Critical couplings of the finite-range well r⁶(1 − r³), from Birman–Schwinger traces

In the continuum in three dimensions, H = −∇² − g v(r) (ħ = 1, mass ½), with v(r) = r⁶(1 − r³) for r < 1 and v = 0 beyond. Bound states with ℓ = 3 appear at couplings g₁ < g₂ < …. Bound the first two from the sums Tₙ = Σⱼ gⱼ⁻ⁿ, then repeat for ℓ = 4 and for ℓ = 5.

Bounds are rounded outwards (lower ones down, upper ones up). Percentages come from the printed numbers.

At zero energy the radial function is r³f, with f″ + 8f′/r = −g v f and f(0) = 1. It joins 1/r⁴ at r = 1 when the Jost function D(g) = f(1) + f′(1)/7 vanishes. In f = Σ(−g)ⁿfₙ, with f₀ = 1, the step from v fₙ to fₙ₊₁ turns r^p into r^(p+2)/((p + 2)(p + 9)). With D = Σ(−g)ⁿdₙ, so that dₙ₊₁ = ∫₀¹ r v fₙ dr/7:

v f₀ = r⁶ − r⁹
f₁ = r⁸/120 − r¹¹/198
d₁ = 1/56 − 1/77 = 3/616 ≈ 0.004870130
v f₁ = r¹⁴/120 − 53r¹⁷/3960 + r²⁰/198
f₂ = r¹⁶/44160 − 53r¹⁹/1956240 + r²²/126324
d₂ = 1/13440 − 53/526680 + 1/30492 = 29/4414080 ≈ 6.569885×10⁻⁶
d₃ ≈ 4.068900×10⁻⁹, d₄ ≈ 1.439027×10⁻¹², d₅ ≈ 3.284846×10⁻¹⁶, d₆ ≈ 5.234861×10⁻²⁰

Decimals are shown rounded, and later steps use unrounded values. D is the determinant Π(1 − g/gⱼ) of a positive kernel, so T₁ = d₁, T₂ = d₁T₁ − 2d₂, and so on by Newton's identities:

T₂ = 9/379456 − 29/2207040 = 13/1228920 ≈ 0.00001057839
T₃ = 13/252338240 − 29/906357760 + 38852783/3182906395468800 = 2102/66249258075 ≈ 3.172866×10⁻⁸
T₄ ≈ 1.54522681×10⁻¹⁰ − 6.9498837×10⁻¹¹ + 1.9816071×10⁻¹¹ − 5.756109×10⁻¹² ≈ 9.908381×10⁻¹¹
T₅ ≈ 3.117740×10⁻¹³, T₆ ≈ 9.825742×10⁻¹⁶

Positivity means Tₙ^(−1/n) < g₁ < Tₙ₋₁/Tₙ. By Bonferroni's inequalities, the first zero of D cut off at order n is a lower bound for odd n and an upper one for even n. A validated node count gives 317.16234 < g₁ < 317.16235, and brackets give each printed bound's relative error, from the middle of that interval.

n | Tₙ^(−1/n) | Tₙ₋₁/Tₙ | zero at order n
1 | 205 (35%) | none | 205 (35%)
2 | 307.4 (3.1%) | 461 (45%) | none
3 | 315.8 (0.43%) | 334 (5.3%) | 310.2 (2.2%)
4 | 316.95 (0.067%) | 320.3 (0.99%) | 317.74 (0.18%)
5 | 317.126 (0.011%) | 317.81 (0.20%) | 317.133 (0.0093%)
6 | 317.1556 (0.0021%) | 317.31 (0.047%) | 317.1635 (0.00036%)

Four traces also define a 2×2 Ritz problem, (T₁ − gT₂)(T₃ − gT₄) = (T₂ − gT₃)², or g² − 3545.204g + 1028485 = 0. Its roots G₁ ≈ 318.768 and G₂ ≈ 3226.4 give g₁ ≤ 318.8, 1.9 times closer than T₃/T₄, and g₂ ≤ 3227. Taking G₂⁻⁴ ≈ 9.23×10⁻¹⁵ out of T₄ raises that trace's bound from 316.9562 to g₁ ≥ 316.9636, which removes 3.6% of its error. Taking G₁⁻² ≈ 9.8413×10⁻⁶ out of T₂ gives g₂ ≥ 1164, which is 18% below the node count's g₂ ≈ 1416.4.

For ℓ = 4, the divisor is (p + 2)(p + 11) and D = f(1) + f′(1)/9:
v f₀ = r⁶ − r⁹
f₁ = r⁸/136 − r¹¹/220
d₁ = 1/72 − 1/99 = 1/264 ≈ 0.003787879
v f₁ = r¹⁴/136 − 89r¹⁷/7480 + r²⁰/220
f₂ = r¹⁶/54400 − 89r¹⁹/3979360 + r²²/150040
d₂ = 1/19584 − 89/1279080 + 1/43560 = 111/25013120 ≈ 4.437671×10⁻⁶
d₃ ≈ 2.496143×10⁻⁹, d₄ ≈ 8.211254×10⁻¹³
T₂ = 1/69696 − 111/12506560 = 7/1279080 ≈ 5.472683×10⁻⁶
T₃ = 7/337677120 − 37/2201154560 + 19315/2579312913408 = 1/87650640 ≈ 1.140893×10⁻⁸
T₄ ≈ 4.321564×10⁻¹¹ − 2.428597×10⁻¹¹ + 9.45509×10⁻¹² − 3.28450×10⁻¹² ≈ 2.510026×10⁻¹¹
Then g² − 4531.917g + 1841879 = 0, so 446.78 ≤ g₁ ≤ 451.4 and, from T₂, 1330 ≤ g₂ ≤ 4081.

For ℓ = 5, the divisor is (p + 2)(p + 13) and D = f(1) + f′(1)/11:
v f₀ = r⁶ − r⁹
f₁ = r⁸/152 − r¹¹/242
d₁ = 1/88 − 1/121 = 3/968 ≈ 0.003099174
v f₁ = r¹⁴/152 − 197r¹⁷/18392 + r²⁰/242
f₂ = r¹⁶/65664 − 197r¹⁹/10483440 + r²²/175692
d₂ = 1/26752 − 197/3843928 + 1/58564 = 2169/676531328 ≈ 3.206060×10⁻⁶
d₃ ≈ 1.650395×10⁻⁹, d₄ ≈ 5.070861×10⁻¹³
T₂ = 9/937024 − 2169/338265664 = 135/42283208 ≈ 3.192757×10⁻⁶
T₃ = 405/40930145344 − 6507/654882325504 + 19697849/3978410127436800 = 1004/204482428425 ≈ 4.909957×10⁻⁹
T₄ ≈ 1.521681×10⁻¹¹ − 1.023617×10⁻¹¹ + 5.114862×10⁻¹² − 2.028344×10⁻¹² ≈ 8.067158×10⁻¹²
Then g² − 5655.792g + 3046543 = 0, so 593.3 ≤ g₁ ≤ 603.0 and, from T₂, 1504 ≤ g₂ ≤ 5053.

In these two cases node counts give g₁ ≈ 447.37 and 594.76, and g₂ ≈ 1666.7 and 1933.6, so g₂/g₁ goes from 4.47 to 3.73 and 3.25. Bargmann's 1/T₁ now falls short of g₁ by 41% and 46%, and T₂^(−1/2) by 4.4% and 5.9%. Since 603.0 < 1164, the first ℓ = 5 level binds before the second ℓ = 3 level.